Delsarte–Yudin and Cohn–Woo three-point bounds for 22 particles on the sphere S¹⁵ with the logarithmic repulsion −ln r

N = 22 classical particles lie on the unit sphere in ℝ¹⁶, and r is the chord between two. The energy E sums −ln r over all 231 pairs, and E₀ is its minimum.

Bounds are rounded outwards (lower ones down, upper ones up). The percentages that pairs and triples leave or close come from the printed bounds.

With t = x·y = 1 − r²/2, a pair has f(t) = −½ ln(2 − 2t). The zonal polynomials of S¹⁵ are P₁ = t, P₂ = (16t² − 1)/15, P₃ = (6t³ − t)/5, P₄ = (120t⁴ − 36t² + 1)/85, … By the addition theorem, each structure factor S_k = 1 + (1/11) Σ_pairs P_k(t) is a sum of squares. For h = Σ c_k P_k,
E = 242 c₀ − 11 h(1) + Σ_pairs (f − h) + 11 Σ_(k≥1) c_k S_k,
so E₀ ≥ 242 c₀ − 11 h(1) if h ≤ f and c₁, c₂, … ≥ 0.

Where should h touch f? The uniform moments are ⟨t^j⟩ = 0, 1/16, 0, … If S₁ to S_m vanished, a particle's 21 partners would have Σ t^j = 22⟨t^j⟩ − 1 = −1, 3/8, −1, … up to j = m. Rule m, the Gauss or Radau quadrature for these sums, puts w partners at each root t of a polynomial. As f's derivatives are nonnegative, its Hermite interpolant there is an h ≤ f. Each has c_k ≥ 0, and proves E₀ ≥ 11 Σ w f. The last column is the rule's own 1 + Σ w P_(m+1)(t), which no real configuration can make negative. All entries are calculated from the unrounded t and w.
m | polynomial | t (w) | f(t) | lower bound | S_(m+1)
1 | 21t + 1 | −1/21 (21) | −0.3698 | −85.432 | −0.35
2 | (t + 1)(32t + 1) | −1 (0.35), −1/32 (20.65) | −0.6931, −0.3620 | −84.906 | 0.77
At m = 3, 8t² + 24t + 1 has a root outside (−1, 1). Rule 2 has S₄ = 1.6, S₅ = 0.61, S₆ = 1.3, S₇ = 0.66, S₈ = 1.4, and nothing negative up to k = 14, so by duality those degrees add nothing.

For an explicit h of degree 2, round the nodes to −1, 0, 0 (doubled where h is tangent). Calculated unrounded and shown to 5 decimals, f's divided differences are
order 0: −0.69315, −0.34657, −0.34657
order 1: 0.34657, 0.5
order 2: 0.15343
h = −0.69315 + 0.34657(t + 1) + 0.15343(t + 1)t
= −0.34657 + 0.5t + 0.15343t²
= −0.33698 + 0.5 P₁ + 0.14384 P₂.
Here f − h = (t + 1)t² f⁽³⁾(ξ)/6 ≥ 0, h(1) = 0.3069 and E₀ ≥ −84.93.

Could real particles follow rule 2? Call its shells A, B. The polynomials ℓ_a = Σ ℓ_ak P_k that are 1 on shell a and 0 on the others are −0.0323 − 1.0323 P₁, 1.0323 + 1.0323 P₁. Sums of their products would be uniform averages, so a pair in shell c, at t, would carry 22 Σ ℓ_ak ℓ_bk P_k(t)/n_k − ℓ_a(1)δ_bc − ℓ_b(1)δ_ac triangles with the other sides a and b, where n_k = 1, 16 counts harmonics. The table uses the unrounded t and ℓ.
ab on c | Gram determinant | count
AA on A | −4 | 0.687
AB on A | −1.063 | −1.332
BB on A | −0.004 | 21.977
AA on B | −1.063 | −0.023
AB on B | −0.004 | 0.378
BB on B | 0.997 | 19.267
The count is negative for AB on A and AA on B. The count is positive, although a negative determinant forbids the triangle, for AA on A, BB on A and AB on B.

For three distinct particles x, y, z let u = x·y, v = x·z, p = y·z − uv and q = (1 − u²)(1 − v²). The zonal polynomials of the azimuths about x become Q₀ = 1, Q₁ = p, Q₂ = (15p² − q)/14, Q₃ = (17p³ − 3pq)/14, Q₄ = (323p⁴ − 102p²q + 3q²)/224, Q₅ = (399p⁵ − 190p³q + 15pq²)/224, … Averaged over triples, M_k[i, j] = 20⟨u^i v^j Q_k⟩ + ⟨u^(i+j) (1 − u²)^k⟩ is positive semidefinite, by the same addition theorem, and the Gram determinant requires q ≥ p². A semidefinite program adds this up to total degree D, and interval arithmetic verifies its bound.
D | moments | nearest shells t (w) with w > 0.06, uncertified | lower bound | seconds
4 | 10 | −1 (0.4), −0.03 (20.1), 0.09 (0.6) | −84.879 | 0.08
6 | 22 | −0.89 (0.5), −0.05 (12.6), 0.0004 (7.9) | −84.844 | 0.3
8 | 40 | −1 (0.2), −0.95 (0.1), −0.18 (3.3), −0.01 (17.4) | −84.7989 | 0.2
10 | 66 | −1 (0.3), −0.15 (4.6), 0 (16.1) | −84.7986 | 1.4
12 | 101 | −1 (0.3), −0.15 (4.6), 0 (16.1) | no gain | 1.1

The best of 1000 numerical descents has, numerically, 2 kinds of site (16 + 6). Its pairs lie at t = −1/2 (×6), −1/3 (×24), 0 (×201), where f = −0.5493, −0.4904, −0.3466. Its verified energy gives −84.7986 ≤ E₀ ≤ −84.7270. Random positions average −76.080, so the correlation energy (the amount that the upper bound saves) is 8.647. Pairs alone leave 2.1% of the correlation energy. Triples close 15.1% of that at D = 4, 34.6% at D = 6, 59.8% at D = 8, 60.0% at D = 10 and 60.0% at D = 12, leaving 0.83%.

At D = 8 the gain over pairs (uncertified) falls to 20% without M₁ and 10% without M₂. It stays above 95% without any one of q ≥ p², M₀, M₃ and M₄. At D = 10, S₁ to S₄ are 0, 0.024, 0.83, 1.5 in the relaxed optimum (where 0 means under 10⁻⁴) and 0, 0.0040, 1.0, 1.2 in the trial. On the trial, the certificate's slack comes from M₂ (75%), pairs off the contacts (22%) and smaller terms (3%). No pair's slack can exceed the gap, so interval bounds on it show that a ground state has every r ≥ 0.38.